The best order of 4 unequal ions in a quartic well

4 classical particles move on the x axis: 2 of kind A (charge q = 1, trap energy 0.25x⁴), 1 of kind B (charge q = 3, trap energy 0.75x⁴) and 1 of kind C (charge q = 9, trap energy 2.25x⁴). A pair at distance r adds qq′/r. Find the order in the ground state, and enclose its energy E₀.

Bounds, including the cost of other orders, are rounded outwards (lower ones down, upper ones up), and the closest rival's energy down and its slack up. Percentages come from the printed bounds.

In a fixed order each pair energy is convex in x′ − x, so it lies above its tangent at trial positions, a constant force qq′/r². The particles then decouple. With G the net force on one from the others, minimizing qx⁴/4 − Gx gives E ≥ E_trial − Σ [qx⁴/4 − Gx + ¾(G⁴/q)^(1/3)] for that whole order. Take ABAC at −1.89, −1.14, −0.304, 1.077. For each later particle, a row gives the distance, the pair energy and the force on that particle.
A₁ | 0.75, 4, 5.3333 | 1.586, 0.630517, 0.3976 | 2.967, 3.033367, 1.0224
B₂ | 0.836, 3.588517, 4.2925 | 2.217, 12.17862, 5.4933
A₃ | 1.381, 6.517017, 4.7191
particle | G | qx³ | slack
A₁ | −6.7533 | −6.7513 | 1.9×10⁻⁷
B₂ | −4.4525 | −4.4446 | 2.6×10⁻⁶
A₃ | −0.029 | −0.0281 | 1.5×10⁻⁶
C₄ | 11.2348 | 11.2432 | 1.1×10⁻⁶
The rows' pair energies sum to 7.663884 + 15.767137 + 6.517017, and the trap adds 7.486059. The minimum for ABAC is therefore in [37.434091, 37.434097].

trial for ABAC | lower | upper | gap/E₀
equal spacing 1 from −2.1, matched to the equilibrium | 29 | 40 | 29%
equilibrium rounded to 0.1 | 36.89 | 37.48 | 1.6%
equilibrium rounded to 0.01 | 37.4303 | 37.4344 | 0.011%
equilibrium rounded to 0.001 | 37.4340910 | 37.4340966 | 1.5×10⁻⁵%

The closest rival, BAAC, taken at −1.54, −0.79, −0.24, 1.09, has the unbalanced forces −0.0552, −0.0258, 0.0068, −0.1175, so it can't go below its energy less its slack, 37.43881 − 0.00062 = 37.43819. Certifying all 6 orders (up to reflection) at their equilibria, in interval arithmetic, took under 0.01 s.
rank | order | spacings | E, at least
1 | ABAC | 0.75, 0.84, 1.38 | 37.4340928
2 | BAAC | 0.75, 0.55, 1.33 | 37.43847
3 | AABC | 0.49, 0.73, 1.77 | 38.045
4 | ACAB | 1.18, 1.40, 0.82 | 38.85
5 | ABCA | 0.78, 1.79, 1.18 | 39.10
6 | AACB | 0.51, 1.20, 1.70 | 40.60
The first equilibrium's energy is at most 37.4340929. So 37.4340928 ≤ E₀ ≤ 37.4340929, and the ground state is ABAC. Any inequivalent order costs at least 0.0043 more, about 0.011% of E₀.